A two-dimensional acceptor with heavy–light hole mixing

In effective atomic units H = ½p² + 0.3[(p_x² − p_y²)σ_x + 2p_xp_yσ_y] − 0.1σ_z − 1/r, with Pauli matrices σ for the two hole subbands. Enclose E, the second level with F_z = L_z + σ_z = 1, in the 2D continuum.

Bounds are rounded outwards (lower ones down, upper ones up), and each ε up to which W ≥ 0 is proved is rounded down. Gaps and percentages come from the printed numbers.

The bands' inverse masses are 0.4 and 1.6. At p = 0 the states σ_z = 1, −1 have energies −0.1 and 0.1, so the lowest edge is E₀ = −0.1. The kinetic energy is ½p·Gp for a 4×4 matrix G, whose symmetric choice has eigenvalues −0.2, 1 (×2) and 2.2. The momenta commute, so 0.6iε_abσ_z can be added to G_ab for free, which makes them 0.4 (×3) and 2.8.

The kinetic energy is at least 0.2p², and the sector's second Coulomb level has n = 3/2, so E ≥ −1/(2·0.4·1.5²) − 0.1 ≥ −0.6556.

To prove E ≥ ε, show that H − ε has at most one negative eigenvalue. For a share t of the kinetic energy, write H − ε = [t(p² + λ²)/2 − 1/r] + W. The bracket is diagonal in the Sturmians, which are Coulomb functions with the common exponent λ and ⟨1/r⟩ = 1. Its entries are tλn − 1, with n = radial nodes + |m| + ½, so only the first few are negative. W is a sum of squares ‖Xψ‖². Projecting each Xψ on a few Sturmians can only lower it, and leaves a finite matrix (Bazley–Fox).

Take t = 0.39, λ = 1.45 and ε = −0.51, so that W = ½p·(G − 0.39)p + diag(0.0000125, 0.2000125). Drop the last term, which is positive. Let c₁ to c₁₀ be ψ's coefficients on (n, m, spin) = (1/2, 0, ↑), (3/2, 0, ↑), (5/2, 0, ↑), (5/2, 2, ↓), (7/2, 0, ↑), (7/2, 2, ↓), (9/2, 0, ↑), (9/2, 2, ↓), (11/2, 0, ↑), (11/2, 2, ↓). The bracket is nonnegative on all others, and on these it gives
  −0.71725c₁² − 0.15175c₂² + 0.41375c₃² + 0.41375c₄² + 0.97925c₅² + 0.97925c₆² + 1.54475c₇² + 1.54475c₈² + 2.11025c₉² + 2.11025c₁₀².
Projected on n ≤ 9/2, the term in p·(G − t)p adds
  0.2064(c₁ + (6/7)c₂ − (5/14)c₃ − 2.151c₄ − (1/2)c₅ − (15√30/61)c₆ − (9/14)c₇ − 0.9998c₈ − (5/14)c₉ − 0.5091c₁₀)²
  + 0.3791(c₂ + (3/4)c₃ + (15√6/122)c₄ − (7/12)c₅ − 1.571c₆ − (3/4)c₇ − 1.166c₈ − (5/12)c₉ − 0.5939c₁₀)²
  + 0.4975(c₃ + (10√6/61)c₄ + (5/9)c₅ + 0.2993c₆ − c₇ − (30√10/61)c₈ − (5/9)c₉ − 0.7919c₁₀)²
  + 0.03563(c₄ + 0.4228c₆ − 0.06333c₈ − 0.03225c₁₀)²
  + 0.4914(c₅ + (6√30/61)c₆ − c₉ − (6√210/61)c₁₀)²
  + 0.04079(c₆ + 0.4609c₈ − 0.07626c₁₀)²
  + 0.04018(c₈ + (√21/7)c₁₀)²
  + 0.02151(c₁₀)².
The sum has the diagonal −0.511, 0.379, 1.15, 1.52, 1.80, 2.52, 2.34, 3.52, 2.85, 3.65. Eliminating c₁₀ down to c₁ gives the pivots 3.65, 2.54, 3.18, 1.88, 2.31, 1.34, 1.41, 0.652, 0.018, −0.717. With only one negative pivot, E ≥ −0.51.

Now every square is projected on n ≤ N + 1. The upper bound is Rayleigh–Ritz's on n ≤ N, with its own λ, and both are checked in interval arithmetic.
N | functions | λ | t | lower | upper | gap/binding | seconds, given λ
3/2 | 2 | 1.5 | 0.38 | −0.536 | −0.32 | 0.61 | 0.05
5/2 | 4 | 1.4 | 0.398 | −0.504 | −0.361 | 0.40 | 0.05
9/2 | 8 | 1.4 | 0.38 | −0.480 | −0.438 | 0.12 | 0.05
13/2 | 12 | 1.4 | 0.37 | −0.470 | −0.4503 | 0.055 | 0.05
19/2 | 18 | 1.4 | 0.37 | −0.4627 | −0.4540 | 0.024 | 0.05
27/2 | 26 | 1.4 | 0.36 | −0.4596 | −0.45496 | 0.013 | 0.05
39/2 | 38 | 1.4 | 0.36 | −0.4576 | −0.45528 | 0.0065 | 0.06
55/2 | 54 | 1.4 | 0.36 | −0.4566 | −0.45538 | 0.0034 | 0.06
79/2 | 78 | 1.4 | 0.36 | −0.45597 | −0.45541 | 0.0016 | 0.09
111/2 | 110 | 1.4 | 0.36 | −0.45571 | −0.45542 | 8.2e-4 | 0.1
159/2 | 158 | 1.4 | 0.36 | −0.45557 | −0.45542 | 4.2e-4 | 0.2
The binding energy obeys 0.35542 ≤ E₀ − E ≤ 0.35557, and relative gaps use its lower end. The earlier lower bounds fall short of the best upper one by 56% (heaviest mass) and 15% (the worked projection).

At N = 159/2 and λ = 1.4, a small t leaves more Sturmians with tλn < 1, and a large t makes W ≥ 0 fail sooner:
t | 1/(tλ) | W ≥ 0 is proved up to ε = | lower
0.04 | 17.9 | −0.1392 | −0.4600
0.09 | 7.94 | −0.1882 | −0.4568
0.2 | 3.57 | −0.2960 | −0.45586
0.36 | 1.98 | −0.4528 | −0.45557
0.37 | 1.93 | −0.4626 | −0.46261

The best Ritz function's moments (uncertified) are ⟨1/r⟩ ≈ 0.735, ⟨r⟩ ≈ 2.15, ⟨p²⟩ ≈ 1.56 and ⟨σ_z⟩ ≈ 0.878. The weights of abs(m) = 0 and 2 are 0.9388 and 0.0612.

Other levels, bounded the same way:
sector | level | lower | upper | level − E ≥ | ≤
F_z = 0 | 1 | −0.56699 | −0.56697 | −0.11157 | −0.11140
F_z = 2 | 1 | −0.41523 | −0.41522 | 0.04019 | 0.04035
F_z = −1 | 1 | −2.80690 | −2.80636 | −2.35148 | −2.35079
F_z = 1 | 1 | −2.96318 | −2.96272 | −2.50776 | −2.50715

Varying the coefficient of −σ_z:
coefficient of −σ_z | E₀ | binding at least | at most
0 | 0 | 0.36998 | 0.37014
0.05 | −0.05 | 0.36203 | 0.36219
0.1 | −0.1 | 0.35542 | 0.35557
0.2 | −0.2 | 0.34459 | 0.34475
0.4 | −0.4 | 0.32833 | 0.32850